Concavity in a coupling for Rydberg atoms with blockade on an open chain of four sites

The bonds ⟨ij⟩ are 1–2, 2–3, 3–4. Each atom is 0 or 1 (excited, at energy δ), and bonded atoms are never both excited. Each allowed flip has amplitude −g. Bound the lowest eigenvalue E(δ) over the whole range given, and at its midpoint the ground-state mean O of dH/dδ, which is the number of excited sites.
  (a) g = 1; −4 ≤ δ ≤ 0
  (b) g = 2 on sites 1, 4 and 3 elsewhere; −7 ≤ δ ≤ −5
  (c) g = 2; −6 ≤ δ ≤ 0
  (d) g = 1 on sites 1, 4 and 2 elsewhere; −6 ≤ δ ≤ 0

Bounds are rounded outwards (lower ones down, upper ones up). Percentages come from the rounded numbers as printed.

(a) No off-diagonal element is positive, so by Perron–Frobenius some ground state is nonnegative and has every symmetry. Up to the site permutation (1 4)(2 3), the amplitudes (with their weights) are ψ₁ on 0000 (1), ψ₂ on 1000 (2), ψ₃ on 0100 (2), ψ₄ on 1010 (2), ψ₅ on 1001 (1). The weight w counts the configurations that share an amplitude. H is symmetric for the squared norm Σ wψ², and ⟨H⟩ = Σ wψ(Hψ)/Σ wψ². On the amplitudes, H acts as
  (Hψ)₁ = −2ψ₂ − 2ψ₃
  (Hψ)₂ = −ψ₁ + δψ₂ − ψ₄ − ψ₅
  (Hψ)₃ = −ψ₁ + δψ₃ − ψ₄
  (Hψ)₄ = −ψ₂ − ψ₃ + 2δψ₄
  (Hψ)₅ = −2ψ₂ + 2δψ₅

For any positive ψ, the lowest level is a weighted average of the entry-by-entry ratios Hψ/ψ, as the overlap of ψ with that nonnegative ground state shows. So the least ratio is a lower bound (Barta). Barta's bound at the two ends:
  at δ = −4, ψ = (6, 17, 8, 32, 43) gives Hψ = (−50, −149, −70, −281, −378) and E ≥ −378/43 ≥ −8.80
  at δ = 0, ψ = (32, 25, 18, 16, 19) gives Hψ = (−86, −67, −48, −43, −50) and E ≥ −43/16 ≥ −2.69
A minimum of linear functions is concave, so in between E lies above the chord through these bounds: E ≥ −2.69 + 1.5275δ.

The trial state (5, 9, 5, 11, 14) gives
  E ≤ [−140 − 540 − 160 − 308 − 252 + (162 + 50 + 484 + 392)δ]/(25 + 162 + 50 + 242 + 196) = (−1400 + 1088δ)/675,
so −5.745 ≤ E(−2) ≤ −5.29. The midpoint's ground state is a trial state at both ends, so E(midpoint ± s) ≤ E(midpoint) ± sO. Thus (−2.69 + 5.29)/2 ≤ O ≤ (−5.29 + 8.8)/2, or 1.300 ≤ O ≤ 1.755. Numerically (uncertified) E(−2) ≈ −5.299 and O ≈ 1.598, so the range is 28% of |O|.

(b) Now
  (Hψ)₁ = −4ψ₂ − 6ψ₃
  (Hψ)₂ = −2ψ₁ + δψ₂ − 3ψ₄ − 2ψ₅
  (Hψ)₃ = −3ψ₁ + δψ₃ − 2ψ₄
  (Hψ)₄ = −3ψ₂ − 2ψ₃ + 2δψ₄
  (Hψ)₅ = −4ψ₂ + 2δψ₅

Barta's bound at the two ends:
  at δ = −7, ψ = (7, 16, 8, 27, 27) gives Hψ = (−112, −261, −131, −442, −442) and E ≥ −131/8 ≥ −16.38
  at δ = −5, ψ = (12, 21, 12, 29, 28) gives Hψ = (−156, −272, −154, −377, −364) and E ≥ −13
The chord gives E ≥ −4.55 + 1.69δ.

The trial state (1, 2, 1, 3, 3) gives
  E ≤ [−14 − 68 − 18 − 48 − 24 + (8 + 2 + 36 + 18)δ]/(1 + 8 + 2 + 18 + 9) = (−172 + 64δ)/38,
so −14.690 ≤ E(−6) ≤ −14.63. The ends then give (−13 + 14.63) ≤ O ≤ (−14.63 + 16.38), or 1.630 ≤ O ≤ 1.750. Numerically E(−6) ≈ −14.633 and O ≈ 1.692, so the range is 7.1% of |O|.

(c) Now
  (Hψ)₁ = −4ψ₂ − 4ψ₃
  (Hψ)₂ = −2ψ₁ + δψ₂ − 2ψ₄ − 2ψ₅
  (Hψ)₃ = −2ψ₁ + δψ₃ − 2ψ₄
  (Hψ)₄ = −2ψ₂ − 2ψ₃ + 2δψ₄
  (Hψ)₅ = −4ψ₂ + 2δψ₅

Barta's bound at the two ends:
  at δ = −6, ψ = (1, 2, 1, 3, 4) gives Hψ = (−12, −28, −14, −42, −56) and E ≥ −14
  at δ = 0, ψ = (32, 25, 18, 16, 19) gives Hψ = (−172, −134, −96, −86, −100) and E ≥ −43/8 ≥ −5.38
The chord gives E ≥ −5.384 + 1.436δ, with its left end kept and its slope rounded down.

The trial state (6, 9, 5, 9, 12) gives
  E ≤ [−336 − 972 − 300 − 504 − 432 + (162 + 50 + 324 + 288)δ]/(36 + 162 + 50 + 162 + 144) = (−2544 + 824δ)/554,
so −9.692 ≤ E(−3) ≤ −9.05. The ends then give (−5.38 + 9.05)/3 ≤ O ≤ (−9.05 + 14)/3, or 1.223 ≤ O ≤ 1.650. Numerically E(−3) ≈ −9.055 and O ≈ 1.481, so the range is 29% of |O|.

(d) Now
  (Hψ)₁ = −2ψ₂ − 4ψ₃
  (Hψ)₂ = −ψ₁ + δψ₂ − 2ψ₄ − ψ₅
  (Hψ)₃ = −2ψ₁ + δψ₃ − ψ₄
  (Hψ)₄ = −2ψ₂ − ψ₃ + 2δψ₄
  (Hψ)₅ = −2ψ₂ + 2δψ₅

Barta's bound at the two ends:
  at δ = −6, ψ = (6, 21, 9, 50, 41) gives Hψ = (−78, −273, −116, −651, −534) and E ≥ −534/41 ≥ −13.03
  at δ = 0, ψ = (43, 26, 28, 21, 14) gives Hψ = (−164, −99, −107, −80, −52) and E ≥ −107/28 ≥ −3.83
The chord gives E ≥ −3.832 + 1.533δ, with its left end kept and its slope rounded down.

The trial state (5, 9, 5, 14, 11) gives
  E ≤ [−190 − 792 − 240 − 644 − 198 + (162 + 50 + 784 + 242)δ]/(25 + 162 + 50 + 392 + 121) = (−2064 + 1238δ)/750,
so −8.431 ≤ E(−3) ≤ −7.7. The ends then give (−3.83 + 7.7)/3 ≤ O ≤ (−7.7 + 13.03)/3, or 1.290 ≤ O ≤ 1.777. Numerically E(−3) ≈ −7.706 and O ≈ 1.634, so the range is 30% of |O|.